Thermal correlation of the spin-½ Heisenberg antiferromagnet on the hyperkagome lattice at T = 16

The infinite hyperkagome lattice has sites A to F in each cell (x,y,z). The bonds are A–B(1,0,0), A–C, A–D, A–F(0,0,−1), B–C, B–E, B–F(−1,0,−1), C–D, C–E, D–E(0,−1,0), D–F, E–F(0,1,0) and their translates, where a bare letter means cell 0. Each site has Pauli matrices σ = (X, Y, Z), and H is the sum of σᵢ·σⱼ over bonds. Bound ⟨Z₁Z₂⟩, where spin 1 is on A and spin 2 is on B(1,0,0), in any equilibrium state at temperature T = 16 that has all of H's symmetries.

Bounds are rounded outwards (lower ones down, upper ones up), unless marked "about". Gaps come from the printed numbers.

In equilibrium no local operator a can lower the free energy, which gives the energy–entropy balance ⟨a†[H,a]⟩/T ≥ ⟨a†a⟩ ln(⟨a†a⟩/⟨aa†⟩). The right side is convex, and so at least its tangent (1 + t)⟨a†a⟩ − c⟨aa†⟩ whenever c ≥ eᵗ.

Number the nearby sites 3 = C, 4 = D, 5 = F(0,0,−1), 6 = C(1,0,0), 7 = E(1,0,0). Then [H, Z₁] = −2iY₁X₂ + 2iX₁Y₂ − 2iY₁X₃ + 2iX₁Y₃ − 2iY₁X₄ + 2iX₁Y₄ − 2iY₁X₅ + 2iX₁Y₅, and so on. Symmetry, with complex conjugation, reduces the averages needed below to m₁ = ⟨Z₁Z₂⟩, m₂ = ⟨Z₂Z₃⟩ and m₃ = ⟨Z₂Z₄⟩. Each inequality is scaled to whole numbers.

For a lower bound:
a = X₂ − X₁ − iY₁Z₂ + iZ₁Y₂ has ⟨a†a⟩ = 4 − 12m₁, ⟨aa†⟩ = 4 + 4m₁ and ⟨a†[H,a]⟩ = 16 − 96m₁ + 24m₂ + 24m₃, and with t = 1/2, c = 5/3 gives 10 + 112m₁ + 9m₂ + 9m₃ ≥ 0.
The positive operator (1 − X₂X₄)(1 − Y₂Y₄) gives 1 − 3m₃ ≥ 0.
The positive operator (1 − X₂X₃)(1 − Y₂Y₃) gives 1 − 3m₂ ≥ 0.
Added with weights 1, 3, 3, these make 16 + 112m₁ ≥ 0. So m₁ ≥ −1/7.

For an upper bound:
a = X₁X₂ + Y₁Y₂ + Z₁Z₂ has ⟨a†a⟩ = 3 − 6m₁, ⟨aa†⟩ = 3 − 6m₁ and ⟨a†[H,a]⟩ = −48m₁ + 24m₂ + 24m₃, and with t = 0, c = 1 gives −2m₁ + m₂ + m₃ ≥ 0.
a = X₂ − X₁ + iY₁Z₂ − iZ₁Y₂ has ⟨a†a⟩ = 4 + 4m₁, ⟨aa†⟩ = 4 − 12m₁ and ⟨a†[H,a]⟩ = −16 − 96m₁ − 8m₂ − 8m₃, and with t = −1/8, c = 23/26 gives −25 − 523m₁ − 13m₂ − 13m₃ ≥ 0.
Added with weights 10, 1, these make −25 − 543m₁ − 3m₂ − 3m₃ ≥ 0. As no m exceeds 1 in size, m₁ ≤ −19/543, about −0.035.

Imposing this for every a on k connected sites, at 12 equally spaced t up to ±0.55, with stationarity and positive density matrices on k + 1 sites, is a semidefinite program. Gaps are relative to the size of a 14-site cluster's uncertified −0.061.
k | shapes of k sites | unknown averages | m₁ ≥ | m₁ ≤ | gap | time
1 | 1 | 1 | −1.000 | 0.002 | 1643% | 0.1 s
2 | 1 | 3 | −0.137 | −0.046 | 149% | 0.1 s
3 | 3 | 22 | −0.080 | −0.049 | 51% | 1 s

At k = 3, the range is [−0.334, 0.334] without the balance inequalities, [−0.120, −0.049] with only the negative t, [−0.080, −0.043] with only the positive t, and [−0.080, −0.048] with four t up to ±0.45. Leaving out stationarity changes neither end by as much as 0.001. At other temperatures, with the t spaced to suit, it is [−0.017, −0.014] at T = 64, [−0.035, −0.027] at T = 32, [−0.184, −0.078] at T = 8 and [−0.296, −0.109] at T = 4.